Anticommuting sets for a compass model in a field on a triangle

Each site has a spin ½ with Pauli matrices X, Y, Z, and a string is a product of these. Enclose the lowest eigenvalue E₀ of
  (a) H = −4Z₁Z₂ − 4X₁X₃ − 4Y₂Y₃ − Z₁ − Z₂ − Z₃
  (b) H = −2X₁X₂ − 2Z₁Z₃ − 2Y₂Y₃ − Z₁ − Z₂ − Z₃

Bounds are rounded outwards (lower ones down, upper ones up). Percentages come from the rounded numbers as printed.

(a) Giving each term its own lowest eigenvalue, E₀ ≥ −15. These terms anticommute:
  Z₁Z₂ with X₁X₃, Y₂Y₃
  X₁X₃ with Y₂Y₃, Z₁, Z₃
  Y₂Y₃ with Z₂, Z₃
A sum Σ aP of mutually anticommuting strings squares to Σ a², so it is at least −√(Σ a²). Splitting the terms into such groups,
  −4Z₁Z₂ − 4X₁X₃ − 4Y₂Y₃ ≥ −√(16 + 16 + 16) = −4√3
  −Z₁ − Z₂ − Z₃ ≥ −3 (term by term)
and E₀ ≥ −3 − 4√3 ≥ −9.9283.

Putting a = ⟨P⟩ gives Σ⟨P⟩² ≤ 1 on any such set. These inequalities can be added with weights, even where the sets overlap. The weighted sets
  1 × {X₁X₃, Z₁}
  5 × {Z₁Z₂, X₁X₃, Y₂Y₃}
  1 × {X₁X₃, Y₂Y₃, Z₃}
  1 × {Y₂Y₃, Z₂}
add up to 5⟨Z₁Z₂⟩² + 7⟨X₁X₃⟩² + 7⟨Y₂Y₃⟩² + ⟨Z₁⟩² + ⟨Z₂⟩² + ⟨Z₃⟩² ≤ 8. By Cauchy–Schwarz, with each squared coupling divided by its coefficient in that sum,
  ⟨H⟩² ≤ 8·(16/5 + 16/7 + 16/7 + 1 + 1 + 1) = 3016/35,
so E₀ ≥ −9.2829.

For an upper bound, take the state (unnormalized, with Z = 1 on ↑):
  7|↑↑↑⟩ − 2|↑↓↓⟩ + 2|↓↑↓⟩ on sites 1, 2 and 3, with ⟨Z₁⟩ = ⟨Z₂⟩ = 49/57, ⟨Z₃⟩ = ⟨Z₁Z₂⟩ = 41/57, ⟨X₁X₃⟩ = ⟨Y₂Y₃⟩ = 28/57
This gives ⟨H⟩ = −4·(41/57) − 4·(28/57) − 4·(28/57) − 49/57 − 49/57 − 41/57 = −527/57 ≤ −9.2456.

Hence −9.2829 ≤ E₀ ≤ −9.2456, a gap of 0.40% of the trial energy's depth below the spectrum's mean (at 0). Numerically (uncertified) E₀ ≈ −9.2462, so the lower bound has 98% of the slack. In the numerical ground state the sets have Σ⟨P⟩² ≈ 0.98, 1.00, 1.00, 0.98. Equality in the bound would need, among other things, ⟨Z₃⟩ ≈ 0.86, where that state has 0.73.

(b) Term by term, E₀ ≥ −9. These terms anticommute:
  X₁X₂ with Z₁Z₃, Y₂Y₃, Z₁, Z₂
  Z₁Z₃ with Y₂Y₃
  Y₂Y₃ with Z₂, Z₃
Grouping the terms,
  −2X₁X₂ − 2Z₁Z₃ − 2Y₂Y₃ ≥ −√(4 + 4 + 4) = −2√3
  −Z₁ − Z₂ − Z₃ ≥ −3 (term by term)
and E₀ ≥ −3 − 2√3 ≥ −6.4642.

The weighted sets
  1 × {X₁X₂, Z₁}
  2 × {X₁X₂, Z₁Z₃, Y₂Y₃}
  1 × {X₁X₂, Y₂Y₃, Z₂}
  1 × {Y₂Y₃, Z₃}
add up to 4⟨X₁X₂⟩² + 2⟨Z₁Z₃⟩² + 4⟨Y₂Y₃⟩² + ⟨Z₁⟩² + ⟨Z₂⟩² + ⟨Z₃⟩² ≤ 5. By Cauchy–Schwarz,
  ⟨H⟩² ≤ 5·(4/4 + 4/2 + 4/4 + 1 + 1 + 1) = 35,
so E₀ ≥ −√35 ≥ −5.9161.

For an upper bound, take the state:
  4|↑↑↑⟩ − |↑↓↓⟩ + |↓↓↑⟩ on sites 1, 2 and 3, with ⟨Z₁⟩ = ⟨Z₃⟩ = 8/9, ⟨Z₂⟩ = ⟨Z₁Z₃⟩ = 7/9, ⟨X₁X₂⟩ = ⟨Y₂Y₃⟩ = 4/9
This gives ⟨H⟩ = −2·(4/9) − 2·(7/9) − 2·(4/9) − 8/9 − 7/9 − 8/9 = −53/9 ≤ −5.8888.

Hence −5.9161 ≤ E₀ ≤ −5.8888, a gap of 0.46% of the trial energy's depth below the spectrum's mean (at 0). Numerically E₀ ≈ −5.8990, so the lower bound has 63% of the slack. In the ground state the sets have Σ⟨P⟩² ≈ 0.99, 1.00, 1.00, 0.99. Equality in the bound would need, among other things, ⟨Z₁Z₃⟩ ≈ 0.85, where that state has 0.82.